Moment hierarchy for the spin-1/2 Heisenberg model on the star lattice, J = (1, 0.5)

Spins 1/2 sit on the infinite star lattice (3.12²). Its 2D cell has six sites (A1 to A6), and A6(0,−1) is A6 shifted by (0,−1) cells. Each cell's nine bonds form two symmetry classes:
class 1, J₁ = 1: A1–A2, A1–A3, A2–A3, A4–A5, A4–A6, A5–A6 (making triangles)
class 2, J₂ = 0.5: A1–A6(0,−1), A2–A4, A3–A5(−1,0) (making dimers)
H = Σ J Sᵢ·Sⱼ counts each bond once, with ħ = 1. Bound the ground-state energy per site, e.

Bounds and proved ranges are rounded outwards (lower ends down, upper ends up), and a tiny safety margin can shift even round values. Gaps and percentages come from the printed numbers.

Let c₁, c₂ be the means of ⟨S·S⟩ over each class. Then e = c₁ + 0.25 c₂. Adding angular momenta shows 2c₁ + c₂ ≥ −5/4 on a three-arm star (A1, A2, A3, A6(0,−1)) and 3c₁ ≥ −3/4 on a triangle (A1, A2, A3). Multiplying by 0.25 and 1/6 and summing gives e ≥ −0.4375.

Any state bounds e from above. These repeat a unit along the given cell vectors, perhaps with commuting or disjoint gates on top, so that interval arithmetic can evaluate them on the infinite lattice.
optimized unit | repeated by | e ≤
six unentangled spins | (1,0) (0,1) | −0.1875 + 10⁻⁶
six spins with 9 commuting gates exp(−iθSᶻSᶻ), one a bond, in local axes | (1,0) (0,1) | −0.3125 + 10⁻⁶
two 12-site clusters | (2,−4) (1,0) | −0.3163
two 12-site clusters joined by six 4-site gates | (2,−4) (1,0) | −0.3247

The matrix ⟨P†Q⟩ over any list of operators is positive semidefinite in every state. A ground state averaged over symmetries keeps its energy, so entries can be equated under translations and 12 point operations, and many vanish or coincide by spin symmetries and time reversal. Optimizing over the remaining entries, or moments, is a semidefinite program, whose dual certificate is verified in interval arithmetic. The list is centred on A1, with 1 included, and reach is the sum of an operator's sites' distances from the centre, in bonds. For example, with A1, A2, A6(0,−1) as sites 0 to 2, the matrix's real part, summed over components, includes
P \ Q | S₀ | S₁ | S₂ | iS₀×S₁ | iS₀×S₂
S₀ | 3/4 | c₁ | c₂ | −c₁ | −c₂
S₁ | c₁ | 3/4 | ⟨S₁·S₂⟩ | c₁ | 0
S₂ | c₂ | ⟨S₁·S₂⟩ | 3/4 | 0 | c₂
iS₀×S₁ | −c₁ | c₁ | 0 | 3/8 − (1/2)c₁ | (1/2)⟨S₁·S₂⟩
iS₀×S₂ | −c₂ | 0 | c₂ | (1/2)⟨S₁·S₂⟩ | 3/8 − (1/2)c₂

rung | operators added (how many) | moments | e ≥ | relative gap to −0.3247 | uncertified c₁, c₂ | seconds
1 | Sᵢ to reach 1 (4) | 3 | −0.5626 | 73% | −0.38, −0.75 | <0.1
2 | Sᵢ to reach 8 (81) | 99 | −0.5626 | 73% | −0.38, −0.75 | <0.1
3 | Sᵢ·Sⱼ on bonds to reach 14 (85) | 242 | −0.4162 | 28% | −0.25, −0.66 | 0.3
4 | Sᵢ×Sⱼ on bonds to reach 14 (85) | 525 | −0.3673 | 13% | −0.25, −0.47 | 0.8
5 | rank-2 SᵢSⱼ on bonds to reach 14 (85) | 525 | −0.3673 | 13% | −0.25, −0.47 | 1
6 | products of spins two steps apart to reach 5 (48) | 981 | −0.3533 | 8.8% | −0.23, −0.48 | 2
7 | three-spin products to reach 5 (40) | 1372 | −0.3436 | 5.8% | −0.24, −0.43 | 4
8 | Sᵢ·Sⱼ on bonds to reach 16 (110); Sᵢ×Sⱼ on bonds to reach 16 (110); rank-2 SᵢSⱼ on bonds to reach 16 (110); products of spins two steps apart to reach 14 (354); three-spin products to reach 15 (280) | 5474 | −0.3426 | 5.5% | −0.24, −0.43 | 130
Rank 2 is the symmetric traceless part of the tensor product, and pairs two steps apart get all three products. Three-spin products live on connected triples, as Sᵢ(Sⱼ·Sₖ) and Sᵢ·(Sⱼ×Sₖ). The levels of a two-arm star require c₁ + c₂ ≥ −1, but rungs 1 and 2 have −1.13 and −1.13. Rung 3 has −0.91.

Starting from rung 7's −0.3436, each group of operators is either dropped or extended by one shell, and the extensions' gains were used to choose rung 8:
operators | e ≥ if dropped | next reach (how many) | moments | e ≥ if extended
Sᵢ | −0.3449 | not run | – | –
Sᵢ·Sⱼ on bonds | −0.3442 | 15 (104) | 1431 | −0.3436
Sᵢ×Sⱼ on bonds | −0.3464 | 15 (104) | 1489 | −0.3435
rank-2 SᵢSⱼ on bonds | −0.3436 | 15 (104) | 1548 | −0.3436
products of spins two steps apart | −0.3440 | 6 (72) | 1516 | −0.3435
three-spin products | −0.3533 | 6 (64) | 1605 | −0.3434
Dropping three-spin products costs most, 0.0097 or 51% of that rung's gap. Adding Sᵢ·Sⱼ on bonds gained 0.1464 at first, but only 0.0006 of that is lost by dropping them now.

Rung 8 raises the −0.4375 worked out above to −0.3426, with a separate certificate that isn't printed. So −0.3426 ≤ e ≤ −0.3247, which is 0.1372 to 0.1551 below the unentangled state's −0.1875. Diagonalizing 18 sites with periods (1,1) (1,−2) gives an uncertified −0.3388. Minimizing and maximizing a mean under rung 7 and e ≤ −0.3247 bounds it too.
symmetry-averaged mean | rung 8, uncertified | best trial state | proved range
c₁ | −0.235 | −0.233 | −0.251 to −0.180
c₂ | −0.429 | −0.366 | −0.579 to −0.298
S·S on A1–A4 (2 steps) | 0.087 | not run | −0.011 to 0.132
S·S on A1–A5 (3 steps) | −0.054 | not run | ≥ −0.322
S·S on A1–A2(0,−1) (3 steps) | −0.099 | not run | −0.205 to 0.175
S·S on A1–A2(−1,0) (4 steps) | 0.062 | not run | ≥ −0.183
S·S on A1–A1(0,1) (4 steps) | 0.032 | not run | not run

At other values of J₂, rung 7 and a state with commuting gates, its repeating unit and angles chosen afresh for each row, give these bounds, beside the rung's uncertified means:
J₂ | e ≥ | e ≤ | relative gap | c₁ | c₂ | S·S on A1–A4
−0.1 | −0.2599 | −0.2557 | 1.6% | −0.25 | 0.20 | −0.15
0.1 | −0.2669 | −0.2561 | 4.2% | −0.25 | −0.34 | 0.05
0.3 | −0.3031 | −0.2725 | 11% | −0.25 | −0.38 | 0.07
0.7 | −0.3895 | −0.3382 | 15% | −0.22 | −0.49 | 0.10
0.9 | −0.4413 | −0.3764 | 17% | −0.20 | −0.55 | 0.10
1.3 | −0.5604 | −0.4916 | 14% | −0.15 | −0.64 | 0.10